Weighted Anderson clusters for the spin-½ Heisenberg ladder with columnar dimerization

Each cell n ∈ ℤ has spins aₙ, bₙ, cₙ and dₙ of length ½ (ħ = 1), and

H = Σₙ [aₙ·cₙ + bₙ·dₙ + 2 (cₙ·aₙ₊₁ + dₙ·bₙ₊₁) + 0.25 (aₙ·bₙ + cₙ·dₙ)].

Bound the ground-state energy per cell, e, by sharing each coupling among its copies in a finite cluster, equally and then optimally.

Gaps and percentage ranges come from the printed, rounded bounds, and the ranges are rounded outwards (lower ends down, upper ends up).

If the translates of K add up to H, then e is at least K's lowest level. All bounds are verified and rounded outwards. On the consecutive sites a₁, b₁, c₁, d₁, a₂, b₂ (written a₁…b₂), equal shares give

K = a₁·c₁ + b₁·d₁ + 2 (c₁·a₂ + d₁·b₂) + (1/8) (a₁·b₁ + a₂·b₂) + (1/4) c₁·d₁.

The sectors of K begin at −3.338 for total spin 0 (5 multiplets), −3.206 for 1 (9), −0.945 for 2 (5) and 1.625 for 3 (1). The lowest is a root of 64λ⁴ + 224λ³ − 93λ² − 419λ + 24. So e ≥ −3.338.

The lowest multiplet has ⟨a₁·b₁⟩ = −0.62 and ⟨a₂·b₂⟩ = −0.12. To first order, moving part of a positive coupling to a copy with a higher mean raises the level. Optimizing and rounding gives

K = a₁·c₁ + b₁·d₁ + 2 c₁·a₂ + 2 d₁·b₂ − 0.1 a₁·b₁ + 0.35 a₂·b₂ + 0.25 c₁·d₁.

The sectors of K begin at −3.234 for total spin 0, −3.2562 for 1, −1.013 for 2 and 1.625 for 3. So e ≥ −3.257. This cluster's −3.249 in the table below uses the shares before rounding.

Matrix-product states of bond dimension χ give e ≤ −2.301 (χ = 2), −3.050 (χ = 4), −3.1190 (χ = 8), −3.1212 (χ = 16) and −3.1213 (χ = 32 to 48). For 13 of the 32 clusters tried, picked by their results, the table has the lower bound with equal shares, that level's total spin, and the bound with optimized shares. A gap is the distance to −3.1213 as a fraction of |e| ≈ 3.1213.

cluster | spins | states | equal shares | total spin | gap | optimized | gap | time
a₁…b₂ | 6 | 64 | −3.338 | 0 | 6.9% | −3.249 | 4.1% | 0.01 s
a₁…c₂ | 7 | 128 | −3.286 | ½ | 5.3% | −3.247 | 4.0% | 0.02 s
c₁…b₃ | 8 | 256 | −3.247 | 0 | 4.0% | −3.246 | 4.0% | 0.05 s
b₁…b₃ | 9 | 512 | −3.218 | ½ | 3.1% | −3.194 | 2.3% | 0.07 s
a₁…b₃ | 10 | 1024 | −3.250 | 0 | 4.1% | −3.143 | 0.70% | 0.1 s
b₁…c₃ | 10 | 1024 | −3.193 | 1 | 2.3% | −3.148 | 0.86% | 0.06 s
c₁…d₃ | 10 | 1024 | −3.250 | 0 | 4.1% | −3.143 | 0.70% | 0.09 s
d₁…a₄ | 10 | 1024 | −3.200 | 1 | 2.5% | −3.147 | 0.82% | 0.07 s
a₁…c₃ | 11 | 2048 | −3.222 | ½ | 3.2% | −3.143 | 0.70% | 0.2 s
a₁…d₃ | 12 | 4096 | −3.254 | 0 | 4.3% | −3.143 | 0.70% | 0.7 s
b₁…a₄ | 12 | 4096 | −3.174 | 0 | 1.7% | −3.143 | 0.70% | 0.6 s
c₁…c₄ | 13 | 8192 | −3.176 | ½ | 1.8% | −3.135 | 0.44% | 1 s
a₁…b₄ | 14 | 16384 | −3.212 | 0 | 2.9% | −3.1259 | 0.15% | 2 s

So −3.1259 ≤ e ≤ −3.1213. The lower bound comes from the row a₁…b₄, by a separate certificate that is not printed. Optimized, a₁…b₃ already beats the −3.174 of twelve spins with equal shares. On a₁…c₃ optimizing gains 0.079. With the rest kept equal, reweighting aₙ·cₙ and bₙ·dₙ alone recovers 24% of the unrounded gain; cₙ·aₙ₊₁ and dₙ·bₙ₊₁ alone, 27%; aₙ·bₙ and cₙ·dₙ alone, 58% (separate gains need not add up).

On a₁…b₄, the rounded shares below, listed from left to right, prove e ≥ −3.1267. This cluster's −3.1259 in the table above uses the shares before rounding. At the optimum, some state of the lowest level gives all copies of a term one mean. The means are uncertified.

term | copies' means at equal shares | new shares | common mean at the optimum | trial state
aₙ·cₙ | −0.27, −0.13, −0.12 | 0.23, 0.5, 0.27 | −0.129 | −0.118
bₙ·dₙ | −0.27, −0.13, −0.12 | 0.23, 0.5, 0.27 | −0.129 | −0.118
cₙ·aₙ₊₁ | −0.66, −0.71, −0.73 | 0.94, 1, 0.06 | −0.710 | −0.714
dₙ·bₙ₊₁ | −0.66, −0.71, −0.73 | 0.94, 1, 0.06 | −0.710 | −0.714
aₙ·bₙ | −0.61, −0.12, −0.06, −0.05 | −0.01, 0.14, 0.12, 0 | −0.057 | −0.056
cₙ·dₙ | −0.09, −0.05, −0.05 | 0.1, 0.14, 0.01 | −0.057 | −0.056

The classical energy is −1.625, so fluctuations deepen it by 92.0 to 92.4%. Linear spin-wave theory gives −2.6723, above [−3.1259, −3.1213].

With coupling J on aₙ·bₙ and cₙ·dₙ, the cluster a₁…b₂ has these rounded best shares. The upper bounds use χ ≤ 16.

J | equal-share bound | shares of aₙ·bₙ | e ≥ | e ≤
0.125 | −3.284 | −0.05, 0.175 | −3.240 | −3.110
0.375 | −3.396 | −0.1, 0.475 | −3.272 | −3.139
0.5 | −3.457 | −0.1, 0.6 | −3.316 | −3.165
0.75 | −3.591 | −0.25, 1 | −3.411 | −3.243